Building a superpotential for a harmonic trap with a Gaussian plug, one function at a time

In the continuum in three dimensions, H = −½∇² + V(r) (ħ = 1, unit mass), with V(r) = r²/2 + e^(−0.5r²). Bound the lowest level E with ℓ = 0 and with ℓ = 1 by factorizing H. Errors are relative to the kinetic energy.

Bounds are rounded outwards (lower ones down, upper ones up). Errors come from the printed numbers, unless stated otherwise.

For ℓ = 0 and any φ(r), let A = d/dr − 1/r + φ. On reduced radial functions H = ½A†A + L, where L = V + ½(φ′ + 2φ/r − φ²), so E ≥ inf L (Barta), as A†A ≥ 0. If the solution of Au = 0 has a finite norm and energy, it gives the upper bound ⟨L⟩. Maximizing inf L is a convex problem. Of 33 candidate terms, each step adds the one that does best and can be rounded and proved in interval arithmetic, with near ties going to the shorter formula. A few of the others, picked by rank, are compared with it, using unrounded and uncertified optima. The tables give each step's bounds, L at a few radii, and the time to round and prove the lower bound. Errors are measured from the middle of the node count's interval.

1. Alone, r leaves an error of 14%. Using r/√(25 + r²) instead would make it 1.3 times as large, and using r/(25 + r²) instead would make it 1.6 times as large. With φ = 0.8r, L = 1.2 + 0.18r² + e^(−0.5r²) ≥ 1.927, tightest at r ≈ 1.4. Here u = r exp(−0.4r²).
2. Adding r e^(−0.25r²) removes 89% of the error. That gain would be 86% as large with r/(4 + r²), under 1% with e^(−r) and under 1% with a constant. With φ = 0.968r − 0.27r e^(−0.25r²), L = 1.452 + 0.031488r² − 0.405e^(−0.25r²) + 0.32886r²e^(−0.25r²) + e^(−0.5r²) − 0.03645r²e^(−0.5r²) ≥ 2.006, tightest at r ≈ 1.2 and 3.3. Here u = r exp(−0.484r² − 0.54e^(−0.25r²)).
3. Adding r e^(−r²) removes 76% of the error. That gain would be 99% as large with r/(25 + r²), under 1% with e^(−r) and under 1% with a constant. With φ = 0.9657r − 0.256r e^(−0.25r²) − 0.0337r e^(−r²), L = 1.44855 + 0.033711755r² − 0.384e^(−0.25r²) + 0.3112192r²e^(−0.25r²) + e^(−0.5r²) − 0.032768r²e^(−0.5r²) − 0.05055e^(−r²) + 0.06624409r²e^(−r²) − 0.0086272r²e^(−1.25r²) − 0.000567845r²e^(−2r²) ≥ 2.0138, tightest at r ≈ 0, 1.3 and 3.1.
4. Adding r e^(−0.2r) removes 78% of the error. That gain would be 95% as large with r/(25 + r²). With φ = 0.86r − 0.321r e^(−0.25r²) − 0.0448r e^(−r²) + 0.19598r e^(−0.2r), φ′ = 0.86 + 0.1605(r² − 2)e^(−0.25r²) + 0.0448(2r² − 1)e^(−r²) + 0.039196(5 − r)e^(−0.2r) and L ≥ 2.01572, tightest at r ≈ 0.63, 1.4 and 2.5.

A validated node count gives 2.016246937 < E < 2.016246938, with a kinetic energy near 0.624.
step | lower | error | upper | error | L(0.2) | L(0.71) | L(1.2) | L(1.8) | L(3) | time
1 | 1.927 | 14% | 2.0203 | 0.65% | 2.187 | 2.068 | 1.946 | 1.981 | 2.831 | 3 ms
2 | 2.006 | 1.6% | 2.016264 | 0.0027% | 2.044 | 2.020 | 2.006 | 2.022 | 2.012 | 20 ms
3 | 2.0138 | 0.39% | 2.0162486 | 0.00027% | 2.0146 | 2.0169 | 2.0142 | 2.0183 | 2.0146 | 50 ms
4 | 2.01572 | 0.084% | 2.01624768 | 0.00012% | 2.02305 | 2.01581 | 2.01596 | 2.01645 | 2.0324 | 70 ms

Refitting without one term multiplies the final unrounded error by 19 (r), 71 (r e^(−0.25r²)), 18 (r e^(−r²)) and 4.6 (r e^(−0.2r)). At step 4 the dual optimum (uncertified), the lowest-energy distribution that these terms can't rule out, puts probabilities 0.333, 0.584 and 0.083 at r ≈ 0.651, 1.42 and 2.43. Its ⟨r⟩ ≈ 1.25 and ⟨V⟩ ≈ 1.39 compare with the true 1.25 and 1.39.

For ℓ = 1, L = V + ½(φ′ + 4φ/r − φ²).

1. Alone, r leaves an error of 7.4%. Using r/√(25 + r²) instead would make it 1.6 times as large, and using r/(25 + r²) instead would make it 2.1 times as large. With φ = 0.87r, L = 2.175 + 0.12155r² + e^(−0.5r²) ≥ 2.761, tightest at r ≈ 1.7. Here u = r² exp(−0.435r²).
2. Adding r e^(−0.25r²) removes 89% of the error. That gain would be 75% as large with r/(4 + r²). With φ = 0.978r − 0.21r e^(−0.25r²), L = 2.445 + 0.021758r² − 0.525e^(−0.25r²) + 0.25788r²e^(−0.25r²) + e^(−0.5r²) − 0.02205r²e^(−0.5r²) ≥ 2.8339, tightest at r ≈ 1.5. Here u = r² exp(−0.489r² − 0.42e^(−0.25r²)).
3. Adding r/(25 + r²) removes 68% of the error. That gain would be 99% as large with r/√(25 + r²). With φ = 0.74r − 0.31r e^(−0.25r²) + 7.96r/(25 + r²), L = 1.85 + 0.2262r² + 19.9/(25 + r²) − 5.8904r²/(25 + r²) − 39.6408r²/(25 + r²)² − 0.775e^(−0.25r²) + 0.3069r²e^(−0.25r²) + 2.4676r²e^(−0.25r²)/(25 + r²) + e^(−0.5r²) − 0.04805r²e^(−0.5r²) ≥ 2.8398, tightest at r ≈ 1.3 and 2.3.

A validated node count gives 2.8426279 < E < 2.8426280, with a kinetic energy near 1.11.
step | lower | error | upper | error | L(0.5) | L(1.1) | L(1.6) | L(2.1) | L(3) | time
1 | 2.761 | 7.4% | 2.8457 | 0.28% | 3.088 | 2.868 | 2.764 | 2.821 | 3.280 | 3 ms
2 | 2.8339 | 0.79% | 2.842653 | 0.0023% | 2.8954 | 2.8455 | 2.8343 | 2.8438 | 2.8390 | 20 ms
3 | 2.8398 | 0.25% | 2.842653 | 0.0023% | 2.8597 | 2.8414 | 2.8407 | 2.8406 | 2.8878 | 30 ms

At step 3 the dual optimum (uncertified), the lowest-energy distribution that these terms can't rule out, puts probabilities 0.687 and 0.313 at r ≈ 1.29 and 2.31. Its ⟨r⟩ ≈ 1.61 and ⟨V⟩ ≈ 1.73 compare with the true 1.60 and 1.73.

These factorizations alone put the excitation energy between 0.8235 and 0.8270.